Twisting He₂H₆⁹⁺

In shape I: Nucleus 1 (charge 2) is at (0,0,0.8); nucleus 2 (charge 2) is at (0,0,−0.8); nuclei 3–5 (charge 1) are at height z = 1.44, 1.6 from the z axis, at azimuths 0°, 120° and 240°; nuclei 6–8 (charge 1) are at height z = −1.44, 1.6 from the z axis, at azimuths 0°, 120° and 240°. They are held fixed. The last azimuths are increased by 20° in II, 40° in III and 60° in IV. An electron in ℝ³ has H = −½Δ − Σ Zᵢ/rᵢ in atomic units, Zᵢ being the 8 charges and rᵢ its distances to them. How do I, II, III and IV rank by the ground energy E, and by E + U with the nuclear repulsion U?

Bounds are rounded outwards (lower ones down, upper ones up). Differences and the percentage come from the printed bounds.

First, each one's point group, its repulsion, and the upper bound from an atomic orbital exp(−Zᵢrᵢ) on the best site:
I (D₃h): U = 4/1.6 + 12/√2.9696 + 12/√7.5776 + 6/√7.68 + 3/2.88 + 6/√15.9744 is in [18.530793, 18.530794]. Site 1 feels the potential 2/1.6 + 3/1.72 + 3/2.75 ≈ 4.09, and gives E ≤ −6.06.
II (D₃): U = 4/1.6 + 12/√2.9696 + 12/√7.5776 + 6/√7.68 + 3/2.933117 + 3/3.781994 + 3/4.163718 is in [18.524470, 18.524471]. Site 1 is as in I.
III (D₃): U = 4/1.6 + 12/√2.9696 + 12/√7.5776 + 6/√7.68 + 3/3.080950 + 3/3.539113 + 3/4.269148 is in [18.512037, 18.512038]. Site 1 is as in I.
IV (D₃d): U = 4/1.6 + 12/√2.9696 + 12/√7.5776 + 6/√7.68 + 6/√10.8544 + 3/√18.5344 is in [18.505924, 18.505925]. Site 1 is as in I.

By Lieb's monotonicity theorem, E can't fall if none of the 28 distances shrinks. No matching of equal nuclei does that for any two of I, II, III and IV.

Write E = −k²/2. Relative to −½Δ + k²/2, each k/rᵢ has the eigenvalue 1/n on the nth shell of Sturmians (hydrogen orbitals with exponent k) about its site. Raising these to 1/(N+1) past shell N can only strengthen the attraction, and dropping them only weaken it, so finite matrices enclose E (Birman–Schwinger). The table has these enclosures, and how many of the 6 pairs they order.
N | I | II | III | IV | by E | by E+U | time
2 | [−11.0, −3.3] | [−11.0, −3.3] | [−11.0, −3.3] | [−11.0, −3.3] | 0 | 0 | 40 ms
4 | [−7.07, −5.15] | [−7.07, −5.15] | [−7.07, −5.15] | [−7.07, −5.15] | 0 | 0 | 30 ms
6 | [−6.53, −6.06] | [−6.53, −6.06] | [−6.53, −6.06] | [−6.53, −6.06] | 0 | 0 | 60 ms
8 | [−6.42, −6.24] | [−6.42, −6.24] | [−6.42, −6.24] | [−6.42, −6.24] | 0 | 0 | 0.1 s
12 | [−6.370, −6.318] | [−6.370, −6.318] | [−6.370, −6.318] | [−6.370, −6.318] | 0 | 0 | 1.2 s

N = 12 leaves open I/II, I/III, I/IV, II/III, II/IV, III/IV in E, and I/II, I/III, I/IV, II/III, II/IV, III/IV in E + U. The ground state is invariant under its point group, and the same shells give a floor ρ under the second invariant level. So an invariant Gaussian trial function with variance σ² has Temple's E ≥ ⟨H⟩ − σ²/(ρ − ⟨H⟩).
I: 136 functions (10 s) give E ≤ ⟨H⟩ ≤ −6.3501807 and σ² ≤ 0.000224; with ρ = −3.92, E(I) ≥ −6.3501807 − 0.000224/2.4301807 ≥ −6.350273.
II: 170 functions (10 s) give E ≤ ⟨H⟩ ≤ −6.3501369 and σ² ≤ 0.000223; with ρ = −3.92, E(II) ≥ −6.3501369 − 0.000223/2.4301369 ≥ −6.350229.
III: 170 functions (10 s) give E ≤ ⟨H⟩ ≤ −6.3500498 and σ² ≤ 0.000226; with ρ = −3.92, E(III) ≥ −6.3500498 − 0.000226/2.4300498 ≥ −6.350143.
IV: 136 functions (9.4 s) give E ≤ ⟨H⟩ ≤ −6.3500064 and σ² ≤ 0.000230; with ρ = −3.92, E(IV) ≥ −6.3500064 − 0.000230/2.4300064 ≥ −6.350102.

With the best bounds above, the differences in E are II − I in [−0.00005, 0.00014], III − II in [−0.00001, 0.00018] and IV − III in [−0.00006, 0.00014]. It leaves I against II, II against III and III against IV undecided. The widest enclosure is 121% of the least difference between I and IV, 0.0000787. The differences in E + U are III − IV in [0.00597, 0.00617], II − III in [0.01225, 0.01245] and I − II in [0.00618, 0.00638]. So IV < III < II < I.